The magnetization curve of the spin-(3/2, ½) Heisenberg bond-alternating chain

Each cell n ∈ ℤ has spins aₙ and bₙ of lengths 3/2 and ½ (ħ = 1), and

H = H₀ − h Sᶻ_total, with H₀ = Σₙ [aₙ·bₙ + 0.75 bₙ·aₙ₊₁].

Bound M, the ground state's Sᶻ per cell, for h ≥ 0.

Bounds on energies, M and h are rounded outwards (lower ones down, upper ones up). Widths come from the printed bounds.

Let e(h) be the ground-state energy per cell. At h = 2.4, the translates of

K = 0.5 a₂·b₂ + 0.5 a₃·b₃ + 0.3 b₁·a₂ + 0.45 b₂·a₃ − 1.1 aᶻ₂ − 1.3 aᶻ₃ − 0.4 bᶻ₁ − 1.2 bᶻ₂ − 0.8 bᶻ₃

add up to H. The lowest sectors of K begin at −4.1445 for total Sᶻ = 3/2 (20 states), −4.133 for 5/2 (12), −4.028 for 7/2 (5) and −3.4875 for 9/2 (1). So e(2.4) ≥ −4.145.

Below, L ≤ e comes in the same way from clusters of up to seven spins, with the best added operator that cancels between translates. These are separate certificates, which are not printed, and L(2.4) = −4.13289 improves on the bound from K. A matrix-product state with ⟨H₀⟩ ≤ ε and magnetization m (both rounded safely) gives e ≤ U = ε − hm, rounded up. Reversing all spins shows that M ≥ 0 for h > 0. A ground state at h is a trial state at h′, so (h′ − h)M ≤ U(h) − L(h′), and the best h′ on each side gives the last column. A cluster certificate proves M = 2 for h > 3.501.

h | ε | m | U | L | proved M
0 | −1.7322 | 1 | −1.7322 | −1.7334 | within ±1.01
0.3 | −1.73227 | 1 | −2.03227 | −2.03289 | 0.9962 to 1.0003
0.6 | −1.73227 | 1 | −2.33227 | −2.33286 | 0.9981 to 1.0004
0.9 | −1.73227 | 1 | −2.63227 | −2.63286 | 0.9989 to 1.0005
1.2 | −1.73227 | 1 | −2.93227 | −2.93287 | 0.9993 to 1.0006
1.5 | −1.73227 | 1 | −3.23227 | −3.23287 | 0.9994 to 1.0007
1.8 | −1.73227 | 1 | −3.53227 | −3.53287 | 0.9995 to 1.0011
2.1 | −1.73227 | 1 | −3.83227 | −3.83288 | 0.9996 to 1.0021
2.4 | −1.73227 | 1 | −4.13227 | −4.13289 | 0.99 to 1.16
2.7 | −1.0759 | 1.2547 | −4.4635 | −4.479 | 1.10 to 1.42
3 | −0.5288 | 1.4469 | −4.8695 | −4.888 | 1.30 to 1.58
3.3 | 0.1325 | 1.6563 | −5.3332 | −5.3426 | 1.48 to 1.85
3.6 | 1.3125 | 2 | −5.8875 | −5.8875 | 2

The trial energy −1.73227 − h exceeds L(0) by at most 0.00113 and L(2.4) by at most 0.00062, so 1 − 0.00113/h ≤ M ≤ 1 + 0.00062/(2.4 − h) in between. For 0.6 ≤ h ≤ 1.8, this keeps M within 0.9981 to 1.0011, where 1 is 1/2 of saturation. The trial state at h = 0.3 has, averaged over n, ⟨aᶻₙ⟩ = 1.354, ⟨bᶻₙ⟩ = −0.354, ⟨aₙ·bₙ⟩ = −1.065 and ⟨bₙ·aₙ₊₁⟩ = −0.890.

At h = 1.2, the rows 0.3 and 2.4 give (−2.03289 + 2.93227)/0.9 ≤ M ≤ (−2.93227 + 4.13289)/1.2. That interval depends on the cluster (a run of sites in the order a₁, b₁, a₂, …) as follows. The row b₁…b₃ beats the −4.145 of K on the same cluster, because K has only simple weights and no other added operator.

best of up to three clusters of each length, by the sum of both L | L(0.3) | L(2.4) | M(1.2) | width, as a part of saturation | time
a₁b₁a₂ | −2.073 | −4.399 | 0.95 to 1.23 | 14% | 0.2 s
a₁…b₂ | −2.06 | −4.16 | 0.969 to 1.024 | 2.8% | 0.2 s
b₁…b₃ | −2.043 | −4.1383 | 0.988 to 1.006 | 0.90% | 0.4 s
a₁…b₃ | −2.0358 | −4.1358 | 0.9960 to 1.0030 | 0.35% | 1 s
first table (up to 7 spins) | −2.03289 | −4.13289 | 0.9993 to 1.0006 | 0.065% | 9 s

The rounded table can't prove an exactly flat plateau, but it limits how wide one can be. A state of magnetization M has ⟨H₀⟩ ≥ L + hM for every row of the first table. To be a ground state it must lie at or below every trial energy, which is possible only between the fields listed here for chosen values of M.

M | ⟨H₀⟩ ≥ | lowest h | highest h
0 | −1.7334 | 0 | (−1.73227 + 1.7334)/1 ≤ 0.01
1 | −1.73286 | 0 | (−1.0759 + 1.73286)/(1.2547 − 1) ≤ 2.58